Is there a gap in a qutrit chain with the move 01 ↔ 20?

Each site of an infinite chain has the states |0⟩, |1⟩, |2⟩, and H = Σhᵢ, where hᵢ acts on 2 consecutive sites as P₁ + P₂, with orthogonal projectors on
P₁: |01⟩ + |20⟩
P₂: the span of |10⟩, |11⟩, |22⟩
Bound Δ, the infimum of the positive spectrum over all finite defects and domain walls between zero-energy states.

All bounds are rounded outwards (lower ones down, upper ones up). The percentage width comes from the printed bounds.

The moves conserve the count N(1) + N(2). Up to period 3, the repeating patterns on which no term acts are 0 and 12.

Upper bounds. H maps a finite defect in such patterns only to other shapes and positions of it, and any positive level among these is at least Δ. A search of thousands of defects for low levels gave these examples:
- …000 1212… and …000 20 2121… form a closed class, which stays in place. On it 2H = [[1,1], [1,1]]. Here there is 1 zero mode, and the next level is 1.
- …000 1 000… and …000 2 000… form a closed class, which stays in place. On it 2H = [[3,1], [1,1]]. Here the lowest level is (2 − √2)/2 ≤ 0.2929.
- …000 10 1212…, …000 200 1212…, …000 120 2121… and …000 2020 2121… form a closed class, which stays in place. On it 2H = [[4,1,1,0], [1,2,0,1], [1,0,2,1], [0,1,1,2]]. Here the lowest level is at most 0.145363, a root of 2x³ − 8x² + 8x − 1.

On 3 sites, h₁+h₂ splits the strings on which it acts into connected classes:
001 020 (and 1 more with this spectrum): [[1,1], [1,1]]/2, eigenvalues 0, 1
010 200 (and 1 more with this spectrum): [[3,1], [1,1]]/2, characteristic polynomial 2x² − 4x + 1, eigenvalues (2 − √2)/2, (2 + √2)/2
011 201 220: [[3,1,0], [1,2,1], [0,1,3]]/2, eigenvalues 1/2, 3/2, 2
022 (and 7 more with this spectrum): 1
110 (and 2 more with this spectrum): 2

Lower bounds. Let εₘ be the least nonzero level of m consecutive terms with open ends. Terms more than 1 apart commute, so their products are ≥ 0, and ‖h‖ ≤ 1. Squaring the block and adding its translates, as Knabe did, then gives Δ ≥ (mεₘ − 1)/(m − 1), which no length below makes positive. Gosset and Mozgunov's weights j(m + 1 − j) on the terms give (28/27)(ε₆ − 3/28) at m = 6. More flexibly, a semidefinite program makes Σᵢⱼhᵢhⱼ/(m − |i − j|) − γΣhᵢ/m + Y⊗1 − 1⊗Y ≥ 0 on the block, where Y acts on the excited states of m − 1 terms, within each class of strings that they connect. Over all translates Y cancels and only distant products are missing, so H² ≥ γH and Δ ≥ γ.
m | largest matrix | εₘ ≥ | in the class of | Gosset–Mozgunov | unknowns in Y | γ | seconds
2 | 3 | 0.2928 | 010 | none | 4 | fails (≈ −0.41) | 0.02
3 | 4 | 0.1453 | 0101 | none | 25 | none | 0.04
4 | 6 | 0.1453 | 00101 | none | 105 | 0.110 | 0.4
5 | 9 | 0.1453 | 000101 | 0.00267 | 392 | 0.145362 | 1
6 | 12 | 0.1453 | 0000101 | 0.0395 | – | not run | 0.4

What mattered at m = 5. Each version of that inequality is limited by a worst block state (uncertified), whose products at distance 0, 1, … add up to about the best γ, in units of its energy. With Y = 0 it has 7, 26, 34, 26, 7% of its energy on successive terms (averaged over degenerate states), whereas Y forces equal shares.
version | % of its energy in the leading parts of h | products by distance | γ
Y = 0 | P₂: 55, P₁: 45 | 1.000, −1.137, 0.097, ≈0, ≈0 | none
no products beyond distance 1 | P₂: 53, P₁: 47 | 1.000, −1.118 | none
full | P₂: 55, P₁: 45 | 1.000, −0.934, 0.079, ≈0, ≈0 | 0.145362

So 0.145362 ≤ Δ ≤ 0.145363, a width of under 0.001% of the upper bound.